Quenched free energy of a disordered gas of trimers on a chain

Rods cover three consecutive sites of an infinite chain without overlapping. A step adds a site, with weight u if a rod starts there or v if it is empty. Steps are independently of type A with (u, v) = (3, 4) or B with (u, v) = (4, 6), equally likely. Bound γ = lim ⟨ln Z⟩/N = −βf per step.

Bounds are rounded outwards (lower ones down, upper ones up), as are the least and greatest ratios below. Gaps come from the printed numbers.

The state is how many further sites are already covered, 0, 1 or 2. From the old state (row) to the new (column), the transfer matrices are A = [4 0 3; 1 0 0; 0 1 0] and B = [6 0 4; 1 0 0; 0 1 0].

By Jensen, averaging Z itself bounds γ from above: (1/2)A + (1/2)B = [10 0 7; 2 0 0; 0 2 0]/2 has the characteristic polynomial 2λ³ − 10λ² − 7 and top eigenvalue 5.1328, so γ ≤ 1.6357. Multiplying each type's matrix by some c > 0 only adds ⟨ln c⟩ to γ, but can improve this annealed bound (Morita). Annealing shifts the types' frequencies to 0.406 and 0.594, and c = (3, 2) counters that. It gives [24 0 17; 5 0 0; 0 5 0]/2, with eigenvalue 12.3484, and subtracting (1/2) ln 3 + (1/2) ln 2 leaves γ ≤ 1.6177. Such weights on runs of 2, 3 and 4 steps give 1.6175711, 1.6175711 and 1.6175711. From below, ln Z is convex in the entries' logarithms, so each entry may be replaced by its geometric mean: [4.899 0 3.464; 1 0 0; 0 1 0] has eigenvalue 5.0356, and γ ≥ 1.6165.

End the product of matrices with the column e = (4, 1, 1), which doesn't change γ. A step M after the k steps W multiplies Z by a weighted mean of the ratios of WMe's components to We's, whatever came earlier. So the mean logarithms of the least and greatest ratio bound γ.
k = 0: Ae = (19, 4, 1): 1 to 19/4; Be = (28, 4, 1): 1 to 7. So ln 1 ≤ γ ≤ (1/2) ln(19/4) + (1/2) ln 7, or 0.000 ≤ γ ≤ 1.753.
k = 1: AAe = (79, 19, 4): 4 to 19/4; ABe = (115, 28, 4): 4 to 7; BAe = (118, 19, 4): 4 to 19/4; BBe = (172, 28, 4): 4 to 7. So ln 4 ≤ γ ≤ (1/2) ln(19/4) + (1/2) ln 7, or 1.386 ≤ γ ≤ 1.753.
k = 2: AAAe = (328, 79, 19): 328/79 to 19/4; AABe = (472, 115, 28): 472/79 to 7; ABAe = (484, 118, 19): 484/115 to 19/4; ABBe = (700, 172, 28): 140/23 to 7; BAAe = (490, 79, 19): 245/59 to 19/4; BABe = (706, 115, 28): 353/59 to 7; BBAe = (724, 118, 19): 181/43 to 19/4; BBBe = (1048, 172, 28): 262/43 to 7. So 1.613 ≤ γ ≤ 1.753.
k = 3: AAAAe = (1369, 328, 79): 328/79 to 4.174; AAABe = (1972, 472, 115): 472/79 to 115/19; AABAe = (1993, 484, 118): 484/115 to 4.223; AABBe = (2884, 700, 172): 140/23 to 43/7; ABAAe = (2017, 490, 79): 245/59 to 4.168; ABABe = (2908, 706, 115): 353/59 to 115/19; ABBAe = (2953, 724, 118): 181/43 to 4.219; ABBBe = (4276, 1048, 172): 262/43 to 43/7; BAAAe = (2044, 328, 79): 328/79 to 146/35; BAABe = (2944, 472, 115): 472/79 to 115/19; BABAe = (2980, 484, 118): 484/115 to 4.221; BABBe = (4312, 700, 172): 140/23 to 43/7; BBAAe = (3016, 490, 79): 245/59 to 754/181; BBABe = (4348, 706, 115): 353/59 to 115/19; BBBAe = (4420, 724, 118): 181/43 to 4.218; BBBBe = (6400, 1048, 172): 262/43 to 43/7. The unrounded ratios give 1.6139 ≤ γ ≤ 1.6209.

Gaps are relative to the plain annealed bound's excess over the last row's midpoint, 0.0181.
k | sequences | γ ≥ | γ ≤ | gap | time
3 | 16 | 1.6139 | 1.6209 | 39% | <0.01 s
4 | 32 | 1.6139 | 1.6178 | 22% | <0.01 s
5 | 64 | 1.61753 | 1.61771 | 0.99% | <0.01 s
6 | 128 | 1.61756 | 1.61768 | 0.66% | <0.01 s
7 | 256 | 1.6175660 | 1.6175713 | 0.029% | <0.01 s
8 | 512 | 1.6175683 | 1.6175713 | 0.017% | <0.01 s
10 | 2,048 | 1.617571055 | 1.617571136 | 0.00045% | <0.01 s

The periodic chain AB = [24 3 16; 6 0 4; 1 0 0] grows at 1.6166 per step, below γ. Long pure stretches, with eigenvalues 4.1723 and 6.1072, give 1.6190, above γ.